A moment hierarchy for spins 5/2 on a ring of 13

All 13 sites have spin s = 5/2. H = Σ J Sᵢ·Sⱼ over 13 bonds:
J = 1 on 1–2, 1–13, 2–3, 3–4, 4–5, 5–6, 6–7, 7–8, 8–9, 9–10, 10–11, 11–12, 12–13
It has 1.3×10¹⁰ states and 26 site symmetries. Enclose its ground-state energy E₀.

Bounds are rounded outwards (lower ones down, upper ones up), and μ is rounded up. Gaps and percentages come from the printed bounds.

Luttinger–Tisza. The matrix J has det(x − J) = (x − 2)(x⁶ + x⁵ − 5x⁴ − 4x³ + 6x² + 3x − 1)². Its lowest eigenvalue is about −1.9419 (2-fold), so J + μ ⪰ 0 for μ = 1.942. Then H + ½Σ μSᵢ² is a sum of squares, and E₀ ≥ −½Σ μ s(s+1) = −½(13×1.942×8.75) ≥ −110.452. With s² instead, unentangled states have ⟨H⟩ ≥ −78.894.

Or split H into solvable pieces and their symmetry images, and add up the minima. S(A) sums the spins on the sites A:
  0.5 S₁·S(2,13) ≥ −0.5×(5/2)×(5 + 1) = −7.5 [13 images]
Pairs in several pieces get their full J: 2×0.5 = 1 on 1–2 (and pairs equivalent by symmetry). So E₀ ≥ −13×7.5 = −97.5. Luttinger–Tisza's optimum would make 0.5 S₁·S(2,13) ≈ −8.50, below its minimum.

Matrix-product states of spin 1/2 keeping 10, 30, 100 and 300 multiplets (11 s) certify E₀ ≤ −91.665, −91.940, −91.953 and −91.952. From below, minimize ⟨H⟩ over moments that obey ⟨O†O⟩ ≥ 0 for O in a growing span of operators, and two commutator conditions that any ground state meets. Quadratics are Sᵢ·Sⱼ, Sᵢ×Sⱼ and the symmetric traceless tensors SᵢᵃSⱼᵇ (also with i = j). Gaps are relative to the best trial energy, −91.953:
  the identity and the 13 spins, which is Luttinger–Tisza with the best μ (6 moments, <0.1 s): E₀ ≥ −110.445, gap 20%
  + quadratics on the 13 bonds (34 moments, <0.1 s): E₀ ≥ −93.556, gap 1.7%
  + quadratics on 26 pairs within distance 2 (68 moments, <0.1 s): E₀ ≥ −93.382, gap 1.6%
  + quadratics on all 78 pairs (153 moments, 0.2 s): E₀ ≥ −92.709, gap 0.82%
  + ⟨[H, Sᵢ·Sⱼ×Sₖ]⟩ = 0 (153 moments, 0.2 s): E₀ ≥ −92.689, gap 0.80%
  + ⟨[O†, [H, O]]⟩ ≥ 0 (153 moments, 0.5 s): E₀ ≥ −92.619, gap 0.72%
  + Sᵢ(Sⱼ·Sₖ) and Sᵢ·Sⱼ×Sₖ on connected sites (253 moments, 0.5 s): E₀ ≥ −92.352, gap 0.43%
So −7.1040 ≤ E₀/13 ≤ −7.0733. Entanglement gains at least −78.894 + 91.953 = 13.059, and the enclosure's width, 0.399, is 3.1% of that.

The quadratics gain 17.736 in reaching −92.709. That bound falls to −93.799 (6% of the gain lost) without Sᵢ·Sⱼ, falls to −105.743 (73% of the gain lost) without Sᵢ×Sⱼ and falls to −92.719 (under 1% of the gain lost) without the tensors.

Uncertified mean ⟨Sᵢ·Sⱼ⟩ in the last relaxation (trial state in brackets):
  distance 1: −7.10 (−7.07) on 13 pairs like 1–2
  distance 2: 5.09 (5.08) on 13 pairs like 1–3
  distance 3: −4.05 (−4.02) on 13 pairs like 1–4
  distance 4: 2.86 (2.84) on 13 pairs like 1–5
  distance 5: −1.76 (−1.74) on 13 pairs like 1–6
  distance 6: 0.58 (0.57) on 13 pairs like 1–7
The pieces' gap of 6.0% arises as the trial state's unrounded correlations give 0.5 S₁·S(2,13) ≈ −7.07 against −7.5.

With ⟨H⟩ at most the trial energy, quadratics and commutators certify that in any ground state ⟨Sᵢ·Sⱼ⟩, averaged over the 13 pairs like 1–3, is in [4.86, 5.24], out of [−8.75, 6.25]. Likewise S(S+1) ≤ 4.6, so the total spin is at most 3/2.